Shooting with a truncated series for a linear-plus-quadratic potential on the half-line

(a) A particle on the half-line x > 0, with ψ(0) = 0, has H = −d²/dx² + V with V = x²/20 + x/4 (ħ²/2m = 1). E₀ is its lowest energy. Enclose E₀ with a few terms of a Taylor series.
(b) As in (a), with V = x²/2 + x/4.

Bounds are rounded outwards (lower ones down, upper ones up). Gaps and percentages come from the rounded numbers as printed.

(a) Writing ψ = xf(x) makes f a radial function in 3 dimensions, with ∇²f = f″ + 2f′/x and weight x².

Solve (H − E)Pφ = 0 by a series P = Σcₙxⁿ with c₀ = 1, and cut it off, leaving (H − E)Pφ = Rφ. If P > 0 and R ≥ 0, Barta's inequality gives E₀ ≥ E. If R ≤ 0 up to a first zero of P, then Pφ cut off there is a trial state, and E₀ ≤ E.

With E = 1 and φ = e^(−x), n(n + 1)cₙ = 2ncₙ₋₁ − 2cₙ₋₂ + (1/4)cₙ₋₃ + (1/20)cₙ₋₄. So c₁ = 2/2 = 1 and c₂ = (4 − 2)/6 = 1/3. Stopping there,
  P = x²/3 + x + 1 > 0
  R = x⁴/60 + 2x³/15 − 11x²/30 + x/4 = x(x − 1)²(x/60 + 71/480) + (3/160)x(x − 7/3)² ≥ 0
so E₀ ≥ 1.

With E = 5/3 and φ = e^(−x), n(n + 1)cₙ = 2ncₙ₋₁ − (8/3)cₙ₋₂ + (1/4)cₙ₋₃ + (1/20)cₙ₋₄. So c₁ = 2/2 = 1, c₂ = (4 − 8/3)/6 = 2/9 and c₃ = (4/3 − 8/3 + 1/4)/12 = −13/144. Stopping there,
  P(7) = 1 + 7 + 98/9 − 4459/144 < 0
  −R = 13x⁵/2880 + 11x⁴/960 − 187x³/540 + 137x²/135 = (13/2880)x³(x − 4)² + (137/2880)x²(x − 1808/411)² + 5231x²/55485 ≥ 0 up to x = 7
so E₀ ≤ 5/3 < 1.67.

With E = 7/5 and φ = e^(−x), n(n + 1)cₙ = 2ncₙ₋₁ − (12/5)cₙ₋₂ + (1/4)cₙ₋₃ + (1/20)cₙ₋₄. So c₁ = 2/2 = 1, c₂ = (4 − 12/5)/6 = 4/15, c₃ = (8/5 − 12/5 + 1/4)/12 = −11/240 and c₄ = (−11/30 − 16/25 + 1/4 + 1/20)/20 = −53/1500. Stopping there,
  P(5) = 1 + 5 + 20/3 − 275/48 − 265/12 < 0
  −R = 53x⁶/30000 + 89x⁵/8000 − 3467x⁴/40000 + 19x³/150 = x³(x − 5/2)²(53x/30000 + 479/24000) + 83x⁴/40000 + 37x³/19200 ≥ 0 up to x = 5
so E₀ ≤ 7/5 = 1.4.

So 1.00 ≤ E₀ ≤ 1.40, a gap of 33% of the zero-point energy. Numerically (uncertified) E₀ ≈ 1.212. On the same scale the lower bound misses it by 17%, and the upper bounds 1.67 and 1.40 by 38% and 16%.

(b) With E = 3/2 and φ = e^(−3x/2), n(n + 1)cₙ = 3ncₙ₋₁ − (15/4)cₙ₋₂ + (1/4)cₙ₋₃ + (1/2)cₙ₋₄. So c₁ = 3/2 and c₂ = (9 − 15/4)/6 = 7/8. Stopping there,
  P = 7x²/8 + 3x/2 + 1 > 0
  R = 7x⁴/16 + 31x³/32 − 77x²/32 + 5x/2 = x(x − 1)²(7x/16 + 59/32) + 27x²/32 + 21x/32 ≥ 0
so E₀ ≥ 3/2 = 1.5.

With E = 2 and φ = e^(−x), n(n + 1)cₙ = 2ncₙ₋₁ − 3cₙ₋₂ + (1/4)cₙ₋₃ + (1/2)cₙ₋₄. So c₁ = 2/2 = 1, c₂ = (4 − 3)/6 = 1/6, c₃ = (1 − 3 + 1/4)/12 = −7/48, c₄ = (−7/6 − 1/2 + 1/4 + 1/2)/20 = −11/240 and c₅ = (−11/24 + 7/16 + 1/24 + 1/2)/30 = 5/288. Stopping there,
  P = 5x⁵/288 − 11x⁴/240 − 7x³/48 + x²/6 + x + 1 = (x − 7/2)²(5x³/288 + 109x²/1440 + 44x/343 + 4/49) + 28367x³/658560 + 15731x²/282240 > 0
  R = 5x⁷/576 − 107x⁶/5760 − 131x⁵/960 + 377x⁴/960 = (5/576)x⁵(x − 3)² + (193/5760)x⁴(x − 618/193)² + 9107x⁴/185280 ≥ 0
so E₀ ≥ 2.

With E = 3 and φ = e^(−3x/2), n(n + 1)cₙ = 3ncₙ₋₁ − (21/4)cₙ₋₂ + (1/4)cₙ₋₃ + (1/2)cₙ₋₄. So c₁ = 3/2, c₂ = (9 − 21/4)/6 = 5/8, c₃ = (45/8 − 63/8 + 1/4)/12 = −1/6 and c₄ = (−2 − 105/32 + 3/8 + 1/2)/20 = −141/640. Stopping there,
  P(3) = 1 + 9/2 + 45/8 − 9/2 − 11421/640 < 0
  −R = 141x⁶/1280 + 1063x⁵/7680 − 10963x⁴/7680 + 195x³/128 = x³(x − 2)²(141x/1280 + 607/7680) + (1/2)x³(x − 31/20)² + x³(29/4800 − x/512) ≥ 0 up to x = 3
so E₀ ≤ 3.

So 2.00 ≤ E₀ ≤ 3.00, a gap of 41% of the zero-point energy. Numerically (uncertified) E₀ ≈ 2.450. On the same scale the lower bounds 1.50 and 2.00 miss it by 39% and 18%, and the upper by 22%.